Exactly solvable pieces for the spin-3/2 Heisenberg model on a bond-depleted triangular lattice, J = (1, 1, 1/2)

Spins 3/2 sit on an infinite triangular lattice with 2/7 of its bonds removed. Its 2D cell has seven sites (A, B1 to B6), and B3(−1,1) is B3 shifted by (−1,1) cells. Each cell's 15 bonds form three symmetry classes:
class 1, J₁ = 1: B1–B5, B1–B6, B2–B3, B2–B4, B3–B4, B5–B6 (making triangles)
class 2, J₂ = 1: A–B1, A–B2, A–B3(−1,1), A–B4(−1,0), A–B5(0,1), A–B6(−1,1) (making six-arm stars)
class 3, J₃ = 1/2: B1–B3(−1,0), B2–B6, B4–B5(0,1) (making dimers)
H = Σ J Sᵢ·Sⱼ counts each bond once, with ħ = 1. Bound the ground-state energy per site, e.

Decimal bounds are rounded outwards (lower ones down, upper ones up). Gaps and percentages come from the printed numbers.

Let cₖ be the mean of ⟨S·S⟩ over class k. The classes have 6/7, 6/7 and 3/7 bonds per site, so e = (6/7)c₁ + (6/7)c₂ + (3/14)c₃. An operator inequality on a small piece, averaged over its symmetry copies, constrains c₁, c₂ and c₃ in any state. Minimizing e under such constraints gives a lower bound. A piece's sites are numbered as listed, and a sum of spins shares its letter with its quantum number.

Single bonds allow −15/4 ≤ c₁, c₂, c₃ ≤ 9/4, so e ≥ −405/56, with the optimum c = (−15/4, −15/4, −15/4).

Stars.
(a) On the three-arm star {B1, A, B5, B6}, K = S₂+S₃+S₄ and T = S₁+K give S₁·K = (1/2)T(T+1) − (1/2)K(K+1) − 15/8, with minimum −33/4 at (K, T) = (9/2, 3) (next −27/4 at (7/2, 2), then −21/4 at (5/2, 1)). Its bonds 1–3, 1–4 (class 1) and 1–2 (class 2) give 2c₁ + c₂ ≥ −33/4, which the last optimum's −45/4 violates.
(b) On the four-arm star {B1, A, B5, B6, B3(−1,0)}, K = S₂+S₃+S₄+S₅ and T = S₁+K give S₁·K = (1/2)T(T+1) − (1/2)K(K+1) − 15/8, with minimum −21/2 at (K, T) = (6, 9/2) (next −9 at (5, 7/2), then −15/2 at (4, 5/2)). Its bonds 1–3, 1–4 (class 1), 1–2 (class 2) and 1–5 (class 3) give 2c₁ + c₂ + c₃ ≥ −21/2, which the last optimum's −15 violates.
(c) On the six-arm star {A, B1, B2, B4(−1,0), B5(0,1), B3(−1,1), B6(−1,1)}, K = S₂+…+S₇ and T = S₁+K give S₁·K = (1/2)T(T+1) − (1/2)K(K+1) − 15/8, with minimum −15 at (K, T) = (9, 15/2) (next −27/2 at (8, 13/2), then −12 at (7, 11/2)). Its six bonds of class 2 give 6c₂ ≥ −15, which the last optimum's −45/2 violates.
By (a), (b) and (c), e = (3/14)(2c₁ + c₂) + (3/14)(2c₁ + c₂ + c₃) + (1/14)(6c₂) ≥ −99/56 − 9/4 − 15/14 = −285/56, now at c = (−23/8, −5/2, −9/4).

Simplices.
(d) On the triangle {B1, B5, B6}, T = S₁+S₂+S₃ gives S₁·S₂ + S₁·S₃ + S₂·S₃ = (1/2)T(T+1) − 45/8, with minimum −21/4 at T = 1/2 (next −15/4 at 3/2, then −5/4 at 5/2). Its three bonds of class 1 give 3c₁ ≥ −21/4, which the last optimum's −69/8 violates.
The new optimum also rests on a piece of an earlier kind.
(e) On the two-arm star {B1, A, B3(−1,0)}, K = S₂+S₃ and T = S₁+K give S₁·K = (1/2)T(T+1) − (1/2)K(K+1) − 15/8, with minimum −6 at (K, T) = (3, 3/2) (next −9/2 at (2, 1/2), then −7/2 at (3, 5/2)). Its bonds 1–2 (class 2) and 1–3 (class 3) give c₂ + c₃ ≥ −6, which the last optimum's −19/4 satisfies.
By (e), (c) and (d), e = (3/14)(c₂ + c₃) + (3/28)(6c₂) + (2/7)(3c₁) ≥ −9/7 − 45/28 − 3/2 = −123/28, now at c = (−7/4, −5/2, −7/2).

Complete multipartite pieces gain nothing, as c = (−7/4, −5/2, −7/2) still satisfies the one inequality kept for these pieces: c₁ + 2c₂ + c₃ ≥ −12, from equal weights on the square {A, B4, B2, B5(0,1)} (opposite corners first).

Pieces with weighted inner bonds.
(f) On the 5-site piece {B1, A, B3(−1,0), B5, B6}, K = S₄+S₅, L = S₂+S₃+K and T = S₁+L give 4S₁·L + 3S₄·S₅ = 2T(T+1) − 2L(L+1) + (3/2)K(K+1) − 75/4, with minimum −153/4 at (K, L, T) = (1, 4, 5/2) and (2, 5, 7/2) (next −141/4 at (0, 3, 3/2) and (3, 6, 9/2)). Its bonds 1–4, 1–5, 4–5 (class 1), 1–2 (class 2) and 1–3 (class 3), counted with their weights, give 11c₁ + 4c₂ + 4c₃ ≥ −153/4, which the last optimum's −173/4 violates.
By (c), (d) and (f), e = (3/28)(6c₂) + (5/56)(3c₁) + (3/56)(11c₁ + 4c₂ + 4c₃) ≥ −45/28 − 15/32 − 459/224 = −33/8, now at c = (−7/4, −5/2, −9/4).

Trial states give upper bounds.
Point the spins in a plane, with A at 0°, B1 at 165°, B2 at 195°, B3 at 75°, B4 at 315°, B5 at 285°, B6 at 45°, and turn them by 120° and 240° per cell along the two axes. Then c₁ = (9/4)cos 120°, c₂ = (9/4)cos 165° and c₃ = (9/4)cos 150°, so e ≤ −3.2446.
Put B1, B2 and B5 down and A, B3, B4 and B6 up, reversing with each step along the first axis. Then 4 of 6, 6 of 6 and 2 of 3 bonds are antiparallel, so c = (−3/4, −9/4, −3/4) and e ≤ −153/56 < −2.7321.
On each antiparallel bond, with i up and j down, now apply exp(−2iθ SˣᵢSʸⱼ), and write s = sin θ, u = cos θ. These gates commute, and a partner of spin S shortens a site's mean spin by u^(2S). Summing 2S over a site's partners gives m = 18 (A), 6 (B1, B3), 12 (B2, B6) and 9 (B4, B5). With g = uᵐ⁻¹, a gated bond's ⟨S·S⟩ is multiplied by gᵢgⱼ + s(gᵢ + gⱼ), and any other's by u^(2S) for each partner that its ends don't share:
  c₁ = (3/4)u⁹ − (3/4)u¹⁶ − (3/4)u¹⁹ − (3/4)su⁵ − (3/4)su⁸ − (3/2)su¹¹
  c₂ = −(3/4)u²² − (3/4)u²⁵ − (3/4)u²⁸ − (3/4)su⁵ − (3/4)su⁸ − (3/4)su¹¹ − (9/4)su¹⁷
  c₃ = (3/4)u¹² − (3/4)u¹⁶ − (3/4)u²² − (3/2)su⁸ − (3/2)su¹¹
At s = 0.1, c ≈ (−0.94404, −2.40725, −0.94347) and e ≤ −3.0747.

Each row keeps the pieces above it, except in the last column. Gaps run from the exact fractions above to the −3.2446 of the coplanar state, relative to its magnitude.
pieces added | inequalities kept for these pieces (the strongest for each left side) | e ≥ | gap | e ≥ from these and single bonds
single bonds | 6 | −7.2322 | 123% | −7.2322
stars | 9 | −5.0893 | 57% | −5.0893
simplices | 1 | −4.3929 | 35% | −5.5179
complete multipartite pieces | 1 | −4.3929 | 35% | −6.5893
pieces with weighted inner bonds | 20 | −4.1250 | 27% | −4.8069
The last column also rests on:
  11c₁ + 4c₂ ≥ −117/4, from weights 4 (1–2, 1–3, 1–4) and 3 (3–4) on the tailed triangle {B1, A, B5, B6}
  for simplices, e = (6/7)c₂ + (3/14)c₃ + (2/7)(3c₁) ≥ −45/14 − 45/56 − 3/2 = −309/56
  for complete multipartite pieces, e = (9/14)c₁ + (3/7)c₂ + (3/14)(c₁ + 2c₂ + c₃) ≥ −135/56 − 45/28 − 18/7 = −369/56
  for pieces with weighted inner bonds, e = (6/11)c₂ + (15/616)(11c₁ + 4c₂) + (3/56)(11c₁ + 4c₂ + 4c₃) ≥ −45/22 − 1755/2464 − 459/224 = −423/88
Of the inequalities kept in all rows together, 23 aren't printed above, as no bound in the table needs them.

So −4.1250 ≤ e ≤ −3.2446. The coplanar state, with c ≈ (−1.125, −2.1733, −1.9486), leaves slack 1.9602 in (c), 1.8750 in (d) and 9.3874 in (f). Multiplied by 3/28, 5/56 and 3/56, that is 24%, 19% and 57% of the gap of 0.8804. With e ≤ −3.2446, single bonds and the lettered inequalities force −1.750 ≤ c₁ ≤ −0.410; −2.500 ≤ c₂ ≤ −1.130; c₃ ≤ 1.859.

Varying J₃ alone needs no new inequality. The bound is then a broken line:
J₃ | optimal c | e ≥
0 to 8/11 | (−7/4, −5/2, −9/4) | −51/14 − (27/28)J₃
8/11 to 2 | (−57/44, −5/2, −7/2) | −501/154 − (3/2)J₃